Ground-state bootstrap of coupled anharmonic modes

On the whole of ℝ², with ħ = 1, H = 0.5p_x² + p_y² + V and
  V = x⁴ + 0.5y⁴ + 2x²y² + 0.5xy.
Bound the ground energy E₀ on both sides.

Bounds, including derived ones, are rounded outwards (lower ones down, upper ones up). Widths, growth factors and percentages come from the printed numbers, and keep two significant digits.

The ground state is invariant under (x, y) → (−x, −y). The partial derivatives of V are
  V_x = 4x³ + 4xy² + 0.5y
  V_y = 4x²y + 2y³ + 0.5x
Stationarity, ⟨[H, O]⟩ = 0, gives
  O = xp_x: ⟨p_x²⟩ = 4⟨x⁴⟩ + 4⟨x²y²⟩ + 0.5⟨xy⟩
  O = yp_y: ⟨p_y²⟩ = 2⟨x²y²⟩ + ⟨y⁴⟩ + 0.25⟨xy⟩
  O = 2xp_y − yp_x: 4⟨x³y⟩ + ⟨x²⟩ − 0.5⟨y²⟩ = 0
So E₀ = ⟨ε⟩, with ε = 3x⁴ + 6x²y² + 1.5y⁴ + xy.

Every state has ⟨O†O⟩ ≥ 0, and the ground state also has ⟨O†[H, O]⟩ ≥ 0, as O cannot lower its energy. For O = ∂_x + W, with a polynomial W, these are ⟨P⟩ ≥ 0 and ⟨N⟩ ≥ 0, where
  P = xV_x + W² − W_x, N = ½V_xx − 2WV_x + 0.5W_x² + W_y², and likewise in the other variables, with their own ⟨p²⟩ from above as the first term of P.

From below:
  O = ∂_x + 1.6x + 0.1y: P₁ = 4x⁴ + 4x²y² + 2.56x² + 0.82xy + 0.01y² − 1.6
  O = ∂_y + 0.1x + y: P₂ = 2x²y² + y⁴ + 0.01x² + 0.45xy + y² − 1
  ε − 0.5P₁ − P₂ = x⁴ + 2x²y² + 0.5y⁴ − 1.29x² + 0.14xy − 1.005y² + 1.8
This equals 1.27 + vᵀGv, where the positive pivots of G's Gaussian elimination show that it is a sum of squares:
  v = (y², xy, x², 1), G = [0.5, 0, 0.6, −0.5025; 0, 0.8, 0, 0.07; 0.6, 0, 1, −0.645; −0.5025, 0.07, −0.645, 0.53], pivots ≈ 0.50, 0.80, 0.28, 0.013
Hence E₀ ≥ 1.27.

From above:
  O = ∂_x + 2.7x: N₃ = −21.6x⁴ − 21.6x²y² + 6x² − 2.7xy + 2y² + 3.645
  O = ∂_y + 1.7y: N₄ = −13.6x²y² − 6.8y⁴ + 2x² − 1.7xy + 3y² + 2.89
  −ε − 0.2N₃ − 0.3N₄ = 1.32x⁴ + 2.4x²y² + 0.54y⁴ − 1.8x² + 0.05xy − 1.3y² − 1.596
This equals −2.4 + vᵀGv:
  v = (y², xy, x², 1), G = [0.54, 0, 0.7, −0.65; 0, 1, 0, 0.025; 0.7, 0, 1.32, −0.9; −0.65, 0.025, −0.9, 0.804], pivots ≈ 0.54, 1.0, 0.41, 0.013
Hence E₀ ≤ 2.4.

Give weight 1 to x and y and weight 2 to each momentum. Both conditions, for all O up to a total weight, and stationarity, for products of two such O, form a semidefinite program in the moments. Its least and greatest ⟨H⟩ bound E₀, and its duals are checked exactly. The width between the bounds is relative to the zero-point energy, E₀ − min V ≈ 1.74.

constraints | free moments | lower | upper | width | seconds
⟨V⟩ with position moments only | 8 | −0.0184 | none | — | 0.02
weight 2, without ⟨O†[H, O]⟩ ≥ 0 | 7 | 1.33 | none | — | 0.03
weight 2 (8 operators) | 7 | 1.33 | 2.28 | 0.55 | 0.04
weight 3 (16 operators) | 15 | 1.7146 | 1.766 | 0.030 | 0.06
weight 4 (30 operators) | 24 | 1.718162 | 1.71885 | 4.0×10⁻⁴ | 0.2
weight 5 (50 operators) | 39 | 1.71818047 | 1.71818133 | 4.9×10⁻⁷ | 0.5
weight 6 (80 operators) | 55 | 1.71818050 | 1.71818051 | 5.7×10⁻⁹ | 2

Trial states give E₀ ≤ 1.733 (Hartree product) and E₀ ≤ 1.71818051 (44 oscillator states a variable). The bootstrap's upper bound passes the first at weight 4.

With constraints left out at weight 4, each bound's distance from the opposite end of the best interval, [1.71818050, 1.71818051], grows by the factor in brackets:

restriction | lower | upper
no product of two momenta | 1.71804 (×7.6) | 1.71894 (×1.1)
no O above weight 2 mixes variables | 1.704 (×770) | 1.770 (×77)
⟨O†O⟩ only without momenta | 1.50 (×12000) | 1.771 (×79)
⟨O†[H, O]⟩ ≥ 0 only to weight 3, stationarity kept | 1.7146 (×190) | 1.766 (×71)
⟨O†O⟩ only to weight 3 | 1.7156 (×140) | 1.731 (×19)

The same constraints bound other means. The further columns are uncertified.

mean of | certified at weight 4 | a loose optimum at weight 2, without ⟨O†[H, O]⟩ ≥ 0 | Hartree product state
x² | [0.24659, 0.24706] | 0.31 | 0.24
y² | [0.40442, 0.40529] | 0.52 | 0.40
xy | [−0.01829, −0.01781] | −0.040 | 0 within 10⁻⁴
x⁴ | [0.16999, 0.17048] | 0.21 | 0.16
p_x² | [1.03374, 1.03429] | 0.82 | 1.04

O = x − 0.19y − 0.07x³ + 0.03x²y − 0.05xy² has zero mean, ⟨O[H, O]⟩ ≤ 0.4663 and ⟨O²⟩ ≥ 0.2344, so E₁ − E₀ ≤ 1.990 (diagonalization gives 1.983). The variance of x is at least 0.246, so the dipole sum rule makes its polarizability at least 4 × 0.246² ≥ 0.242. A Gaussian with variances 0.24 and 0.39 gives E₀ ≤ 1.7501, above the best upper bound by 1.8% of the zero-point energy.